BHe⁶⁺ at a bond length of 5, 5dσ state: a lower bound for an excited state, by cutting at its nodes

An electron moves around two fixed nuclei on the z axis: A, of charge 5, at z = −2.5, and B, of charge 2, at z = 2.5. The boron nucleus is A, not B. The electron's distances are a from A and b from B. In atomic units, without the constant Coulomb energy between A and B,
  H = −∇²/2 + V, with V = −5/a − 2/b.
Use the prolate spheroidal coordinates λ = (a + b)/5 and μ = (a − b)/5, and let p = λ² − μ², so that λ ≥ 1, −1 ≤ μ ≤ 1 and V = 6μ/(5p) − 14λ/(5p). The eigenfunctions with angular momentum 0 about the axis can be taken to be a function of λ times a function of μ. E is the energy of the one with two nodes in λ and two nodes in μ, named here by its united-atom limit. Numerically, E ≈ −0.854261 (computed). The task is to prove E ≥ −0.858 without a basis set.

On functions of λ and μ, 12.5p(H + 0.858) acts as the sum of
  L = −(λ² − 1)∂²/∂λ² − 2λ∂/∂λ + 10.725λ² − 35λ and
  M = −(1 − μ²)∂²/∂μ² + 2μ∂/∂μ + 15μ − 10.725μ².
Let F be L's eigenvalue with two nodes, and G be M's with two nodes. If −0.858 is replaced by a higher energy, F + G falls, because p > 0, and it vanishes at E. So the claim is that F + G ≥ 0. Numerically F ≈ −4.602 and G ≈ 4.762, so the two lower bounds can afford to lose 0.160 between them.

To bound an eigenvalue with n nodes, cut the range at any n points. Vanishing there is n conditions, so by the min–max principle the eigenvalue is at least the lowest of the pieces' own lowest eigenvalues, for functions that vanish at the cuts. Nothing is lost if the cuts are at the true nodes. By Barta's inequality, a piece's lowest eigenvalue is at least the infimum of w = Lφ/φ, or Mφ/φ, for any smooth φ that is positive inside it. Take φ to be exp(−S) times a factor that vanishes at the cuts, with separate coefficients in S on each piece. Each round works on one variable, and first tries moving its cuts, if any are free to move. If there are none, or that wins back too little of the loss, it adds a term instead. The terms to try are drawn at random from a short list, with some constants sized from the computed mean of λ on its outermost piece. They are judged by the total over the pieces, since moving the cuts can share out a gain. Optimized values are only computed. The losses come from the printed numbers, as does the final percentage, which is rounded up.

A hydrogen-like 5d orbital with this energy has its radial nodes at r ≈ 1.66 and 3.68. At that distance from the axis in the midplane, λ = √(1 + 0.16r²), so first cut at λ = 1.2 and 1.8.
On 1 ≤ λ ≤ 1.2, with φ = (1.2 − λ) exp(−αλ),
  w = −α²(λ² − 1) + (2α − 35)λ + 10.725λ² − 2α(λ² − 1)/(1.2 − λ) + 2λ/(1.2 − λ).
The best choice is α ≈ 2.38, for which inf w ≈ −9.8.
On 1.2 ≤ λ ≤ 1.8, with φ = (1.8 − λ)(λ − 1.2) exp(−αλ),
  w = −α²(λ² − 1) + (2α − 35)λ + 10.725λ² − (2 + 6λ − 6λ²)/((1.8 − λ)(λ − 1.2)) + 2α(3 − 2λ)(λ² − 1)/((1.8 − λ)(λ − 1.2)).
The best choice is α ≈ 2.06, for which inf w ≈ 0.2.
On λ ≥ 1.8, with φ = (λ − 1.8) exp(−αλ),
  w = −α²(λ² − 1) + (2α − 35)λ + 10.725λ² + 2α(λ² − 1)/(λ − 1.8) − 2λ/(λ − 1.8).
The best choice is α ≈ 1.86, for which inf w ≈ −8.6.

First cut μ at the nodes of the united atom's spherical harmonic, μ = −0.58 and 0.58. With only μ in S, some piece has no bound (computed), so include μ² too.
On −1 ≤ μ ≤ −0.58, with φ = (−0.58 − μ) exp(−αμ − βμ²),
  w = 2β(1 − μ²) + (15 − 2α)μ − (4β + 10.725)μ² − 2α(1 − μ²)/(−0.58 − μ) − 2μ/(−0.58 − μ) − 4βμ(1 − μ²)/(−0.58 − μ) − (1 − μ²)(α + 2βμ)².
The best choice is α ≈ −0.987 and β ≈ −1.60, for which inf w ≈ −16.7.
On −0.58 ≤ μ ≤ 0.58, with φ = (0.58 + μ)(0.58 − μ) exp(−αμ − βμ²),
  w = 2β(1 − μ²) + (15 − 2α)μ − (4β + 10.725)μ² − (6μ² − 2)/((0.58 + μ)(0.58 − μ)) − 4αμ(1 − μ²)/((0.58 + μ)(0.58 − μ)) − 8βμ²(1 − μ²)/((0.58 + μ)(0.58 − μ)) − (1 − μ²)(α + 2βμ)².
The best choice is α ≈ 0.713 and β ≈ −0.625, for which inf w ≈ 3.3.
On 0.58 ≤ μ ≤ 1, with φ = (μ − 0.58) exp(−αμ − βμ²),
  w = 2β(1 − μ²) + (15 − 2α)μ − (4β + 10.725)μ² + 2α(1 − μ²)/(μ − 0.58) + 2μ/(μ − 0.58) + 4βμ(1 − μ²)/(μ − 0.58) − (1 − μ²)(α + 2βμ)².
The best choice is α ≈ −0.577 and β ≈ −0.138, for which inf w ≈ 10.7.

Round 1. The bounds lose 5.2 on F and 21 on G, so work on G. The lowest piece is −1 ≤ μ ≤ −0.58. A piece's level rises as it shrinks, so adjust the cuts numerically, towards equal bounds. Rounded, the new cuts are at μ = −0.9032 and −0.4257, and inf w on the pieces is 4.08, 4.09 and 4.09.

Round 2. The bounds lose 5.2 on F and 0.68 on G, so work on F. The lowest piece is 1 ≤ λ ≤ 1.2. A piece's level rises as it shrinks, so adjust the cuts numerically, towards equal bounds. Rounded, the new cuts are at λ = 1.165 and 1.868, and inf w on the pieces is −6.61, −6.60 and −6.58.

Round 3. The bounds lose 2.0 on F and 0.68 on G, so work on F. An attempt to move the cuts gains little. The piece whose bound is furthest below its own computed level is λ ≥ 1.868, where the best S is about 1.84λ, for which w is 151.8, 7.0, −6.3, 3.5 and 71.0 at λ = 1.9, 2.09, 2.48, 3.44 and 5.33. Try another term in S:
  term | inf w on each piece
  λ³ | −6.40, −6.25, −6.58
  1/(3 + λ) | −6.41, −6.15, −3.86
  ln(λ) | −6.42, −6.09, −3.41
On the unbounded piece, λ² or λ³ would send w to −∞, so neither is ever used there, and the last entry in such a row is just the old bound.
Keep ln(λ), which has the highest total, so that S = αλ + β ln(λ).

Round 4. The bounds lose 1.8 on F and 0.68 on G, so work on F. The lowest piece is 1 ≤ λ ≤ 1.165. A piece's level rises as it shrinks, so adjust the cuts numerically, towards equal bounds. Rounded, the new cuts are at λ = 1.1535 and 1.8162, and inf w on the pieces is −5.08, −5.07 and −5.08.

Round 5. The bounds lose 0.48 on F and 0.68 on G, so work on G. An attempt to move the cuts gains little. The piece whose bound is furthest below its own computed level is −0.4257 ≤ μ ≤ 1, where the best S is about 1.574μ − 0.39μ², for which w is 82.31, 4.14, 4.57, 5.08 and 4.56 at μ = −0.4, 0, 0.3, 0.6 and 0.9. Try another term in S:
  term | inf w on each piece
  ln(2 + μ) | 4.09, 4.13, 4.85
  1/(2 + μ) | 4.09, 4.13, 4.79
  μ³ | 4.09, 4.13, 4.82
  ln(2 − μ) | 4.09, 4.14, 4.67
Keep ln(2 + μ), which has the highest total, so that S = αμ + βμ² + γ ln(2 + μ).

Round 6. The bounds lose 0.48 on F and 0.67 on G, so work on G. The lowest piece is −1 ≤ μ ≤ −0.9032. A piece's level rises as it shrinks, so adjust the cuts numerically, towards equal bounds. Rounded, the new cuts are at μ = −0.90522 and −0.44185, and inf w on the pieces is 4.713, 4.713 and 4.713.

Round 7. The bounds lose 0.48 on F and 0.049 on G, so work on F. An attempt to move the cuts gains little. The piece whose bound is furthest below its own computed level is λ ≥ 1.8162, where the best S is about 3.2749λ − 3.63 ln(λ), for which w is 53.91, −0.96, −5.06, −3.03 and 2.18 at λ = 1.85, 2.04, 2.43, 3.39 and 5.28. Try another term in S:
  term | inf w on each piece
  ln(3 + λ) | −5.06, −5.04, −4.14
  λ³ | −5.06, −5.05, −5.08
  λ² | −5.06, −5.04, −5.08
Keep ln(3 + λ), which has the highest total, so that S = αλ + β ln(λ) + γ ln(3 + λ).

Round 8. The bounds lose 0.46 on F and 0.049 on G, so work on F. The lowest piece is 1 ≤ λ ≤ 1.1535. A piece's level rises as it shrinks, so adjust the cuts numerically, towards equal bounds. Rounded, the new cuts are at λ = 1.1505 and 1.8008, and inf w on the pieces is −4.676, −4.664 and −4.671.

The bounds are now about −4.676 and 4.713, whose sum is safely positive. So it is enough to prove F ≥ −4.7 and G ≥ 4.7. On each piece, try subsets of the terms, and keep the fewest that leave room for rounding. Round their coefficients one at a time, optimizing the rest again. With these rounded coefficients, each piece's inequality is one for a polynomial on an interval, and is proved by Bernstein subdivision:
  1 ≤ λ ≤ 1.1505: φ = (1.1505 − λ) exp(−S) with S = 13.15λ − 40 ln(3 + λ) gives w ≥ −4.7
  1.1505 ≤ λ ≤ 1.8008: φ = (1.8008 − λ)(λ − 1.1505) exp(−S) with S = 3.503λ − 0.6 ln(λ) − 4 ln(3 + λ) gives w ≥ −4.7
  λ ≥ 1.8008: φ = (λ − 1.8008) exp(−S) with S = 1.733λ − 8.9 ln(λ) + 20 ln(3 + λ) gives w ≥ −4.7
  −1 ≤ μ ≤ −0.90522: φ = (−0.90522 − μ) exp(−S) with S = 7.667μ + 5μ² + 7 ln(2 + μ) gives w ≥ 4.7
  −0.90522 ≤ μ ≤ −0.44185: φ = (0.90522 + μ)(−0.44185 − μ) exp(−S) with S = 2.714μ − 0.28μ² − 0.4 ln(2 + μ) gives w ≥ 4.7
  −0.44185 ≤ μ ≤ 1: φ = (0.44185 + μ) exp(−S) with S = 9.36μ − 1.774μ² − 16 ln(2 + μ) gives w ≥ 4.7
Hence F + G ≥ 0, and E ≥ −0.858, which is within 0.44% of the computed E.